A moment hierarchy for spins 1/2 on a polyhedron of 24 triangles and 4 quadrilaterals

All 18 sites have spin s = 1/2. H = Σ J Sᵢ·Sⱼ over 44 bonds:
J = 1 on the path 1–2–…–18, 1–4, 1–5, 2–5, 2–7, 2–17, 2–18, 3–18, 4–9, 4–15, 4–18, 5–7, 5–9, 6–8, 6–9, 7–12, 8–10, 8–11, 8–12, 10–13, 10–14, 10–15, 12–14, 12–17, 14–16, 14–17, 15–18, 16–18
It has 262,144 states and 8 site symmetries. Enclose its ground-state energy E₀.

Bounds are rounded outwards (lower ones down, upper ones up). Gaps and percentages come from the printed bounds.

Luttinger–Tisza. As a matrix, J + diag(μ) ⪰ 0 for μ = 2.09 on {1,3,11,13}, 3.8 on {2,4,10,12}, 1.95 on {5,8,14,18}, 2.24 on {6,16} and 3.02 on {7,9,15,17}. Then H + ½Σ μSᵢ² is a sum of squares, and E₀ ≥ −½Σ μ s(s+1) = −½(4×2.09×0.75 + 4×3.8×0.75 + 4×1.95×0.75 + 2×2.24×0.75 + 4×3.02×0.75) ≥ −17.9700. With s² instead, unentangled states have ⟨H⟩ ≥ −5.9900.

Or split H into solvable pieces and their symmetry images, and add up the minima. S(A) sums the spins on the sites A:
  0.5 S₂·S(1,3,7,17) ≥ −0.5×(1/2)×(2 + 1) = −0.75; likewise S₄·S(1,3,9,15), S₁₀·S(9,11,13,15) and S₁₂·S(7,11,13,17)
  0.25 S(1,2,5)² ≥ 0.25×(1/2)×(3/2) = 0.1875 [8 images]
  0.25 S(2,5,7)² ≥ 0.25×(1/2)×(3/2) = 0.1875 [8 images]
  0.25 S(5,6,7)² ≥ 0.25×(1/2)×(3/2) = 0.1875 [8 images]
Pairs in several pieces get their full J: 2×0.5 = 1 on 1–2, 1–5, 2–5, 2–7, 5–6, 5–7, 6–7 (and pairs equivalent by symmetry). Subtract the squares' s(s+1) terms, 18×0.75 = 13.5. So E₀ ≥ −4×0.75 + 8×0.1875 + 8×0.1875 + 8×0.1875 − 13.5 = −12. Luttinger–Tisza's optimum would make 0.5 S₂·S(1,3,7,17) ≈ −1.30, below its minimum.

Singlets on 1–2, 3–18, 4–15, 5–6, 7–12, 8–11, 9–10, 13–14, 16–17 give E₀ ≤ −9×0.75 = −6.75.

Matrix-product states of spin 1 keeping 10, 30, 100 and 182 multiplets (3 s) certify E₀ ≤ −9.2674, −9.4495, −9.4775 and −9.4776. From below, minimize ⟨H⟩ over moments that obey ⟨O†O⟩ ≥ 0 for O in a growing span of operators, and two commutator conditions that any ground state meets. Quadratics are Sᵢ·Sⱼ, Sᵢ×Sⱼ and the symmetric traceless tensors SᵢᵃSⱼᵇ. Gaps are relative to the best trial energy, −9.4776:
  the identity and the 18 spins, which is Luttinger–Tisza with the best μ (34 moments, <0.1 s): E₀ ≥ −17.9589, gap 89%
  + quadratics on the 44 bonds (356 moments, 0.3 s): E₀ ≥ −10.3946, gap 9.7%
  + quadratics on 114 pairs within distance 2 (1246 moments, 2 s): E₀ ≥ −10.0551, gap 6.1%
  + quadratics on all 153 pairs (1373 moments, 3 s): E₀ ≥ −9.9358, gap 4.8%
  + ⟨[H, Sᵢ·Sⱼ×Sₖ]⟩ = 0 (1373 moments, 3 s): E₀ ≥ −9.9110, gap 4.6%
  + ⟨[O†, [H, O]]⟩ ≥ 0 (1373 moments, 15 s): E₀ ≥ −9.8507, gap 3.9%
So −0.54727 ≤ E₀/18 ≤ −0.52653. Entanglement gains at least −5.99 + 9.4776 = 3.4876, and the enclosure's width, 0.3731, is 11% of that.

The quadratics gain 8.0231 in reaching −9.9358. That bound falls to −10.1374 (3% of the gain lost) without Sᵢ·Sⱼ, falls to −10.1069 (2% of the gain lost) without Sᵢ×Sⱼ and falls to −9.9478 (under 1% of the gain lost) without the tensors.

Uncertified mean ⟨Sᵢ·Sⱼ⟩ in the last relaxation (trial state in brackets), for 52 of the 153 pairs:
  distance 1: −0.342 (−0.348) on 8 pairs like 1–2, −0.248 (−0.169) on 4 pairs like 1–5, −0.021 (−0.018) on 8 pairs like 2–5, −0.286 (−0.294) on 8 pairs like 2–7, −0.278 (−0.405) on 4 pairs like 5–6, −0.236 (−0.206) on 8 pairs like 5–7, −0.166 (−0.062) on 4 pairs like 6–7
  distance 2: 0.154 (0.201) on 2 pairs like 1–3
  distance 3: −0.119 (−0.108) on 4 pairs like 1–8
  distance 4: 0.131 (0.163) on 2 pairs like 1–11
The pieces' gap of 27% arises as the trial state's unrounded correlations give 0.5 S₂·S(1,3,7,17) ≈ −0.64 against −0.75, 0.25 S(1,2,5)² ≈ 0.29 against 0.1875, 0.25 S(2,5,7)² ≈ 0.30 against 0.1875 and 0.25 S(5,6,7)² ≈ 0.23 against 0.1875.

With ⟨H⟩ at most the trial energy, quadratics and commutators certify that in any ground state ⟨Sᵢ·Sⱼ⟩, averaged over the 8 pairs like 2–5, is in [−0.217, 0.146], which leaves its sign open. Likewise S(S+1) ≤ 4.4, so the total spin is at most 1.